Bounds on the spin states of ions of spin 1 and 3/2 joined by a ligand at 95°

The cluster has seven orbitals and nine electrons, with model parameters in eV:
- ion A: orbitals d₁ and d₂ at ε = −10; U = 8, J = 1
- ligand L: orbitals x and y at ε = −8; U = 4, J = 0.8
- ion B: orbitals d₁, d₂ and d₃ at ε = −16; U = 8, J = 1
Each atom has Σ εᵢnᵢ + U Σ nᵢ↑nᵢ↓, plus Kanamori's (U − 5J/2)nᵢnⱼ − 2J Sᵢ·Sⱼ + J(c†ᵢ↑c†ᵢ↓cⱼ↓cⱼ↑ + h.c.) for each pair of its orbitals. The hopping −t Σσ (c†ᵢσ cⱼσ + h.c.) has t = 0.88 for A(d₁)–L(x); t = −0.88 for B(d₁)–L(x); t = 0.81 for A(d₁)–L(y) and B(d₁)–L(y); t = −0.1 for A(d₁)–B(d₁).

E(S) is this finite model's lowest energy with total spin S, measured from −64 eV, the rounded minimum without hopping. Which spin is lowest, and how much of the Hilbert space does a proof need?

Bounds are rounded outwards (lower ones down, upper ones up, after a tiny safety margin that can shift even round values). Differences and percentages come from the printed numbers.

Write n(s) for an atom with n electrons and spin s. The atomic multiplets used below are
- A: 1(1/2) at −10; 2(1) at −15; 2(0) at −13; 3(1/2) at −11
- L: 2(1) at −14.4; 2(0) at −12.8 and −11.2; 3(1/2) at −16; 4(0) at −16
- B: 2(1) at −27; 3(3/2) at −33; 3(1/2) at −30; 4(1) at −29; 4(0) at −27

Sort the states of spin S into classes by the multiplet on each atom. If a state's parts have lengths xₖ, then ⟨H⟩ ≥ Σ fₖxₖ² − 2Σ τₖₗxₖxₗ, where fₖ is class k's atomic energy and τₖₗ, for l < k, is the norm of the hopping between two classes. So this comparison matrix's lowest eigenvalue bounds E(S) from below. H also conserves the parity of the electron count in each of {A(d₁), L(x), L(y), B(d₁)}, A(d₂), B(d₂) and B(d₃), so each parity sector can have its own matrix, and E(S) is at least the least of their bounds. Numerically a lowest state lies in (even, odd, odd, odd) for S = 1/2, 3/2 and 5/2. There the matrix has 19 classes for S = 1/2, 14 classes for S = 3/2 and four classes for S = 5/2, of which the table lists the main ones.

class | A L B | f | τ to earlier rows, S = 1/2 | τ to earlier rows, S = 3/2 | τ to earlier rows, S = 5/2 | x² at the bound, S = 5/2 | true weight
1 | 2(1) 4(0) 3(3/2) | 0 | – | – | – | 0.862 | 0.867
2 | 2(0) 4(0) 3(3/2) | 2 | no such state | – | no such state | – | –
3 | 2(1) 4(0) 3(1/2) | 3 | – | – | no such state | – | –
4 | 2(1) 3(1/2) 4(1) | 4 | 1.20 to 1, 1.20 to 3 | 1.20 to 1, 1.20 to 3 | 1.20 to 1 | 0.067 | 0.065
5 | 3(1/2) 3(1/2) 3(3/2) | 4 | 1.20 to 1, 0.0577 to 4 | 1.20 to 1, 1.20 to 2, 0.100 to 4 | 1.20 to 1, 0.100 to 4 | 0.067 | 0.065
6 | 2(0) 4(0) 3(1/2) | 5 | – | no such state | no such state | – | –
7 | 2(0) 3(1/2) 4(1) | 6 | 0.0817 to 5, 1.20 to 6 | 1.20 to 2, 0.0817 to 5 | no such state | – | –
8 | 2(1) 3(1/2) 4(0) | 6 | 1.20 to 3 | 1.20 to 3 | no such state | – | –
9 | 3(1/2) 3(1/2) 3(1/2) | 7 | 1.20 to 3, 0.100 to 4, 1.20 to 6, 0.0577 to 7, 0.100 to 8 | 1.20 to 3, 0.0817 to 4, 0.0577 to 7, 0.100 to 8 | no such state | – | –
10 | 1(1/2) 4(0) 4(1) | 9 | 0.115 to 1, 0.0408 to 3, 1.46 to 4, 0.0707 to 6, 0.846 to 7 | 0.0913 to 1, 0.0707 to 2, 0.0817 to 3, 1.46 to 4, 0.846 to 7 | no such state | – | –
11 | 3(1/2) 2(1) 4(1) | 9.6 | 1.20 to 4, 0.691 to 5, 1.04 to 7, 1.20 to 9 | 1.20 to 4, 1.20 to 5, 1.04 to 7, 0.977 to 9 | 1.20 to 4, 1.20 to 5 | 0.004 | 0.003
12 | 3(1/2) 4(0) 2(1) | 10 | 0.115 to 1, 0.0408 to 3, 1.38 to 5, 0.0707 to 6, 0.977 to 9 | 0.0913 to 1, 0.0707 to 2, 0.0817 to 3, 1.38 to 5, 0.977 to 9 | no such state | – | –
13 | 3(1/2) 2(0) 4(1) | 11.2 | 1.04 to 4, 0.977 to 5, 0.598 to 7, 0.691 to 9 | 1.04 to 4, 0.977 to 5, 0.598 to 7, 0.691 to 9 | no such state | – | –
14 | 3(1/2) 2(0) 4(1) | 12.8 | 1.04 to 4, 0.977 to 5, 0.598 to 7, 0.691 to 9 | 1.04 to 4, 0.977 to 5, 0.598 to 7, 0.691 to 9 | no such state | – | –

With their entries unrounded, the whole matrices' lowest eigenvalues are at least −0.8006, −0.8787 and −0.6672. Next, keep all states below a cut in f. Alone they give an upper bound. Keeping their coupling to the rest, whose own block is replaced by floors from its comparison matrix, gives a lower bound. For S = 5/2 the cuts keep 1, 1, 11, 17 and 21 of 21 states. The last row is a verified diagonalization, and the others took 2.2 s in all.

method | E(1/2) | E(3/2) | E(5/2)
classes by charge alone | ≥ −1.3898 | ≥ −1.3889 | ≥ −0.6805
classes by multiplet | ≥ −0.9009 | ≥ −1.0278 | ≥ −0.6805
classes by multiplet and parity | ≥ −0.8006 | ≥ −0.8787 | ≥ −0.6672
cut at 1 eV | [−0.801, 0.001] | [−0.879, 0.001] | [−0.668, 0.001]
cut at 3 eV | [−0.801, 0.001] | [−0.879, 0.001] | [−0.668, 0.001]
cut at 6 eV | [−0.7034, −0.6190] | [−0.6870, −0.6196] | [−0.6550, −0.6205]
cut at 10 eV | [−0.6521, −0.6315] | [−0.6532, −0.6404] | [−0.6550, −0.6549]
cut at 16 eV | [−0.6521, −0.6520] | [−0.6532, −0.6531] | [−0.6550, −0.6549]
all states | [−0.65203, −0.65202] | [−0.65312, −0.65311] | [−0.65495, −0.65494]

For S = 5/2 the multiplet bound in the sector shown misses the last row's upper end by 0.01226 eV, or 1.9% of |E(5/2)|, which measures the gain from hopping. Making the true state's couplings between classes all negative changes nothing, so the slack comes from its parts not attaining the norms and floors. The ground state is a sextet, and the quartet is 1.82 to 1.84 meV higher. Given its upper bound, the rows down to the cut at 10 eV already exclude the other spins shown. Comparing the bounds by multiplet and parity with each other would wrongly favour S = 3/2. Successive intervals from S = 1/2 are in the ratio 1 : 1.68, where a Heisenberg coupling gives 1 : 5/3 and pure double exchange gives equal ones.

With every hopping scaled, the bound by multiplet and parity and a numerical eigenvector give these brackets.

factor | E(1/2) | E(3/2) | E(5/2) | width/|E(5/2)|
0.25 | [−0.0456, −0.0445] | [−0.0459, −0.0445] | [−0.04470, −0.04443] | 0.61%
0.5 | [−0.187, −0.174] | [−0.193, −0.174] | [−0.1765, −0.1745] | 1.1%
1.5 | [−1.962, −1.342] | [−2.168, −1.346] | [−1.385, −1.353] | 2.4%
2 | [−3.659, −2.172] | [−3.874, −2.181] | [−2.251, −2.195] | 2.6%